Lowest level of a hexomino with attractive walls

· · A B
· C D ·
E F · ·

In the union of these 6 unit squares, a particle has the energy ∫|∇ψ|² + ∮αψ², so that ∂ψ/∂n + αψ = 0 on the boundary. Here α = −2 on every wall. Bound the lowest eigenvalue λ, in the continuum. Also bound s = ∫ψ² over the walls with α = −2, for the normalized ground state.

Bounds are rounded outwards (lower ones down, upper ones up). Gaps and the bounds on s come from the printed numbers.

A constant ψ gives λ ≤ (−2×14)/6 = −14/3. Along a straight run of squares, the energy per unit probability is at least the lowest level of an interval with the same length and end coefficients.

direction | runs | length | α at the ends | level ≥
along x | AB, CD, EF | 2 | −2, −2 | −4.266
along y | AD, CF | 2 | −2, −2 | −4.266
along y | B, E | 1 | −2, −2 | −5.757

No square's two runs are cheaper than B's, so slicing gives λ ≥ −10.023.

From above, try a piecewise bilinear ψ with these corner values:

 ·  ·  3  2 14
 ·  1  0  1 14
14  1  0  1  ·
14  2  3  ·  ·

Summed over A to F, ∫|∇ψ|² = (28 + 940 + 6 + 6 + 940 + 28)/6 = 974/3 and ∫ψ² = (94 + 2632 + 12 + 12 + 2632 + 94)/36 = 1369/9. The integral of ψ² is 706 where α = −2. So λ ≤ −9786/1369 ≤ −7.148.

Hersch's method gives each shared edge its own number p, and adds p∫ψ² over that edge to the energy on one side and −p∫ψ² on the other, which changes nothing in total. Each square then separates into intervals with these Robin coefficients at their ends (α at walls), and λ is at least the lowest square's level. The table gives each interval's two coefficients and its ground state, with rounded constants and coordinates measured within the square, and adds up the exact levels, each rounded down.

square | x ends: ground state | y ends: ground state | level ≥
A | (−2, −1.9): cosh(2.36(1−x) − 1.1) | (1.8, −2): cosh(2.00y + 1.5) | −5.570 − 4.016 = −9.586
B | (1.9, −2): cosh(2.00x + 1.8) | (−2, −2): cosh(2.40y − 1.2) | −4.008 − 5.757 = −9.765
C | (−2, 0): cosh(2.07(1−x)) | (−1.8, −2): cosh(2.32y − 1.0) | −4.266 − 5.406 = −9.672
D | (0, −2): cosh(2.07x) | (−2, −1.8): cosh(2.32(1−y) − 1.0) | −4.266 − 5.406 = −9.672
E | (−2, 1.9): cosh(2.00(1−x) + 1.8) | (−2, −2): cosh(2.40y − 1.2) | −4.008 − 5.757 = −9.765
F | (−1.9, −2): cosh(2.36x − 1.1) | (−2, 1.8): cosh(2.00(1−y) + 1.5) | −5.570 − 4.016 = −9.586

Hence λ ≥ −9.765, set by B and E. Subdividing tightens this. Each row below uses the optimal p on its grid for the lower bound, and Rayleigh–Ritz with piecewise biquadratic functions for the upper one. Graded parts grow as 1:3:5:… from both ends.

parts per side | numbers p | functions | lower | upper | gap/(−upper) | time
1 | 5 | 39 | −9.758 | −9.646 | 1.2% | 7 ms
2 equal | 34 | 125 | −9.737 | −9.713 | 0.25% | 10 ms
4 graded | 164 | 441 | −9.7289 | −9.7235 | 0.056% | 30 ms
8 graded | 712 | 1649 | −9.7265 | −9.7253 | 0.012% | 60 ms
16 graded | 2960 | 6369 | −9.72579 | −9.72553 | 0.0027% | 0.3 s

If α = −2 is changed to β, the old ground state shows that the new level is at most −9.72553 + (β + 2)s.

β | lower | upper | hence
−3 | −19.510 | −19.509 | s ≤ 9.79
−2.2 | −11.399 | −11.398 | s ≤ 8.37
−1.8 | −8.1901 | −8.1895 | s ≥ 7.67
−1 | −3.3756 | −3.3751 | s ≥ 6.34

The best biquadratic trial state has s = 8.02, with 24.7% along the left of E, 24.7% along the right of B, 13.0% along the bottom of EF, 13.0% along the top of AB and 24.6% along the other eight.